Classical Heisenberg spins on the flattened diamond lattice, with J₁ and J₂

The infinite flattened diamond lattice has sites (0,0,0), (1,1,1), repeated with periods (0,0,4), (2,0,2) and (0,2,2), with metric R² = 7x² + 7y² + z². Each site has a classical unit vector S in three dimensions, and H = Σ J Sᵢ·Sⱼ, counting each pair once, with couplings labelled by symmetry class.

class | R² | example | pairs per site
1 | 15 | (0,0,0) to (1,1,1) | 2
2 | 16 | (0,0,0) to (0,0,4) | 1

Bound the ground-state energy per site, E₀, for (J₁, J₂) = (3, 2), (8, 1), (−3, 2) and (4, 3).

Decimal bounds are rounded outwards (lower ones down, upper ones up). The field that saturates the spins is rounded up, and gaps come from the printed bounds.

The Luttinger–Tisza method relaxes |S| = 1 on every site to ⟨|S|²⟩ = 1 on average. The energy is then a quadratic form in Fourier modes, so E₀ ≥ min λ(k), where λ is the lowest eigenvalue of Λ = ½ Σ J e^(ik·r), summed over the separations r from one sublattice to another. Here k·r = ux + vy + wz, and the sublattices are those of (0,0,0) and (1,1,1). The nonzero upper entries are
Λ₁₁ = Λ₂₂ = J₂ cos 4w
Λ₁₂ = 2J₁(cos u cos v cos w − i sin u sin v sin w)

Symmetric points of the zone, with some exact eigenvalues, are:
k₁ = (0°, 0°, 0°): J₂ − 2J₁, 2J₁ + J₂
k₂ = (90°, 0°, 0°): J₂ (×2)
k₃ = (90°, 0°, 45°): −J₂ (×2)
k₄ = (45°, 45°, 45°): −J₁ − J₂, J₁ − J₂
k₅ = (90°, 90°, 0°): J₂ (×2)

For (3, 2), in terms of each class's mean C = ⟨Sᵢ·Sⱼ⟩, the energy per site is E = 6C₁ + 2C₂ ≥ −8.
In floating point, λ = −4, 2, −2, −5, 2 at the symmetric points. The least found is −6.4940, at k = (0°, 0°, 38.1°). A grid of N steps along each reciprocal period misses at most B(2π/N)²/8, where B sums bounds on Λ's second derivatives in those phases. With B = 49/8, the grids N = 8, 64, 8192 (refined only where needed, in interval arithmetic) have the least λ = −6.2426, −6.4911, −6.4940, and so prove E₀ ≥ −6.72, −6.4985, −6.4941, in 0.2 s.
Coplanar spins at azimuth k·r + φ on the site at r (one φ for each sublattice), with k = (0°, 0°, 38.1°), φ = (0°, 180°), all at polar angle 90° (as whenever none is given), have C = (−0.78694, −0.88620) and E ≤ −6.4940. So −6.4941 ≤ E₀ ≤ −6.4940. Relative to the size of the upper bound, the gaps were 23% (bonds) and 0.0015% (Luttinger–Tisza, all from the grid and rounding). The lower bound used only ⟨|S|²⟩ = 1, so it holds for every mode. The uniform mode has eigenvalue 8, so at magnetization M, E ≥ −6.4941 + 14.4941M², and a field h ≥ 28.99, which adds −hM, saturates the spins.

For (8, 1), E = 16C₁ + C₂ ≥ −17.
Here λ = −15, 1, −1, −9, 1 at the symmetric points. The least found is −15, at k₁. With B = 12, the grids N = 8, 64, 8192 each have the least λ = −15, and so prove E₀ ≥ −15.93, −15.015, −15.0001, in 0.3 s.
Collinear spins with k = (0°, 0°, 0°), φ = (0°, 180°) have C = (−1, 1) and E = −15. So −15.0001 ≤ E₀ ≤ −15. The gaps were 13% (bonds) and 0.00067% (Luttinger–Tisza, all from the grid and rounding).

For (−3, 2), E = −6C₁ + 2C₂ ≥ −8.
Here λ = −4, 2, −2, −5, 2 at the symmetric points. The least found is −6.4940, at k = (0°, 0°, 38.1°). With B = 49/8, the grids N = 8, 64, 8192 have the least λ = −6.2426, −6.4911, −6.4940, and so prove E₀ ≥ −6.72, −6.4985, −6.4941.
Coplanar spins with k = (0°, 0°, 38.1°), φ = (0°, 0°) have C = (0.78694, −0.88620) and E ≤ −6.4940. So −6.4941 ≤ E₀ ≤ −6.4940. The gaps were 23% (bonds) and 0.0015% (Luttinger–Tisza, all from the grid and rounding).

For (4, 3), E = 8C₁ + 3C₂ ≥ −11.
Here λ = −5, 3, −3, −7, 3 at the symmetric points. The least found is −8.9580, at k = (0°, 0°, 38.8°). With B = 17/2, the grids N = 8, 64, 8192 have the least λ = −8.6569, −8.9557, −8.9580, and so prove E₀ ≥ −9.32, −8.9660, −8.9581.
Coplanar spins with k = (0°, 0°, 38.8°), φ = (0°, 180°) have C = (−0.77934, −0.90778) and E ≤ −8.9580. So −8.9581 ≤ E₀ ≤ −8.9580. The gaps were 23% (bonds) and 0.0011% (Luttinger–Tisza, all from the grid and rounding).